Bazley's bounds for a two-electron quantum dot

Two electrons in ℝ² have H = ½(p₁² + p₂² + r₁² + r₂²) + V in oscillator units, with V = 0.5/r at distance r. In effective atomic units that is ω = 4. E is the lowest level with relative angular momentum 0 (a singlet) and an unexcited centre of mass.

Bounds are rounded outwards (lower ones down, upper ones up). Gaps and other percentages come from the printed numbers.

Write the state as f(r) times the free exp(−r²/4). On f, H = 2 + K + V, and means ⟨…⟩ have the weight r exp(−r²/2). Here Krᵏ = k rᵏ − k² rᵏ⁻², so Kr² = −4 + 2r² and Kr⁴ = −16r² + 4r⁴. ⟨Krᵏ⟩ = 0 and ⟨r⟩ = μ = √(π/2) ≈ 1.253314 give ⟨r⁻¹⟩ = μ, ⟨r²⟩ = 2, ⟨r³⟩ = 3μ, ⟨r⁴⟩ = 8, ⟨r⁵⟩ = 15μ, ⟨r⁶⟩ = 48, ⟨r⁷⟩ = 105μ, ⟨r⁸⟩ = 384 and ⟨r⁹⟩ = 945μ.

K has eigenfunctions f₀ = 1, f₁ = 1 − (1/2)r² and f₂ = 1 − r² + (1/8)r⁴, at 0, 2 and 4, and ⟨f₁²⟩ = ⟨1 − r² + (1/4)r⁴⟩ = 1 − 2 + 2 = 1 and ⟨f₂²⟩ = ⟨1 − 2r² + (5/4)r⁴ − (1/4)r⁶ + (1/64)r⁸⟩ = 1 − 4 + 10 − 12 + 6 = 1. If P projects on the first n, Schwarz's inequality gives Bazley's V ≥ P(PV⁻¹P)⁻¹P. K plus this smaller operator is an n × n matrix with all other levels untouched, so its levels are lower bounds. V⁻¹ = r/0.5 needs
⟨f₀|r|f₀⟩ = ⟨r⟩ = μ
⟨f₀|r|f₁⟩ = ⟨r − (1/2)r³⟩ = μ − (3/2)μ = −(1/2)μ
⟨f₁|r|f₁⟩ = ⟨r − r³ + (1/4)r⁵⟩ = μ − 3μ + (15/4)μ = (7/4)μ
⟨f₀|r|f₂⟩ = ⟨r − r³ + (1/8)r⁵⟩ = μ − 3μ + (15/8)μ = −(1/8)μ
⟨f₁|r|f₂⟩ = ⟨r − (3/2)r³ + (5/8)r⁵ − (1/16)r⁷⟩ = μ − (9/2)μ + (75/8)μ − (105/16)μ = −(11/16)μ
⟨f₂|r|f₂⟩ = ⟨r − 2r³ + (5/4)r⁵ − (1/4)r⁷ + (1/64)r⁹⟩ = μ − 6μ + (75/4)μ − (105/4)μ + (945/64)μ = (145/64)μ.
Normalized, V⁻¹ ≈ [[2.507, −1.253, −0.3133], [−1.253, 4.387, −1.723], [−0.3133, −1.723, 5.679]], which is inverted before rounding.
n = 1 gives the level 0.5/(μ) ≈ 0.399 < 2, so E − 2 ≥ 0.398.
For n = 2, inverting and adding K gives [[0.4654, 0.1330], [0.1330, 2.2660]], with lowest eigenvalue 1.3657 − √(0.9003² + 0.1330²) ≈ 0.456 < 4, so E − 2 ≥ 0.455.
For n = 3, inverting and adding K gives [[0.4954, 0.1729, 0.0798], [0.1729, 2.3192, 0.1064], [0.0798, 0.1064, 4.2128]], with lowest eigenvalue 0.478 < 6, so E − 2 ≥ 0.477.

From above, ⟨1/r − (1/2)r⟩ = μ − (1/2)μ = (1/2)μ and ⟨1/r − r + (1/4)r³⟩ = μ − μ + (3/4)μ = (3/4)μ give the Ritz matrix [[0.627, 0.313], [0.313, 2.470]], with lowest eigenvalue 1.5485 − √(0.9215² + 0.313²) ≈ 0.575. Here are the bounds on E − 2, with gaps relative to V's shift of this level, about 0.553.
n | lower | upper | gap
1 | 0.398 | 0.627 | 41%
2 | 0.455 | 0.575 | 22%
4 | 0.490 | 0.562 | 13%
8 | 0.511 | 0.558 | 8.5%
16 | 0.525 | 0.555 | 5.4%
32 | 0.534 | 0.555 | 3.8%
The last step divides the gap by 5.4/3.8 ≈ 1.4 ≈ 2^0.5, and 91% of the rest is the lower bound's, measured from the middle of the final enclosure. Even functions miss the cusp f′(0)/f(0) = 1/2. Inner projections and Rayleigh–Ritz on 8 powers of r, odd ones included (30 ms), give 0.5531510567 ≤ E − 2 ≤ 0.5531510621. Altogether 2.5531510567 ≤ E ≤ 2.5531510621.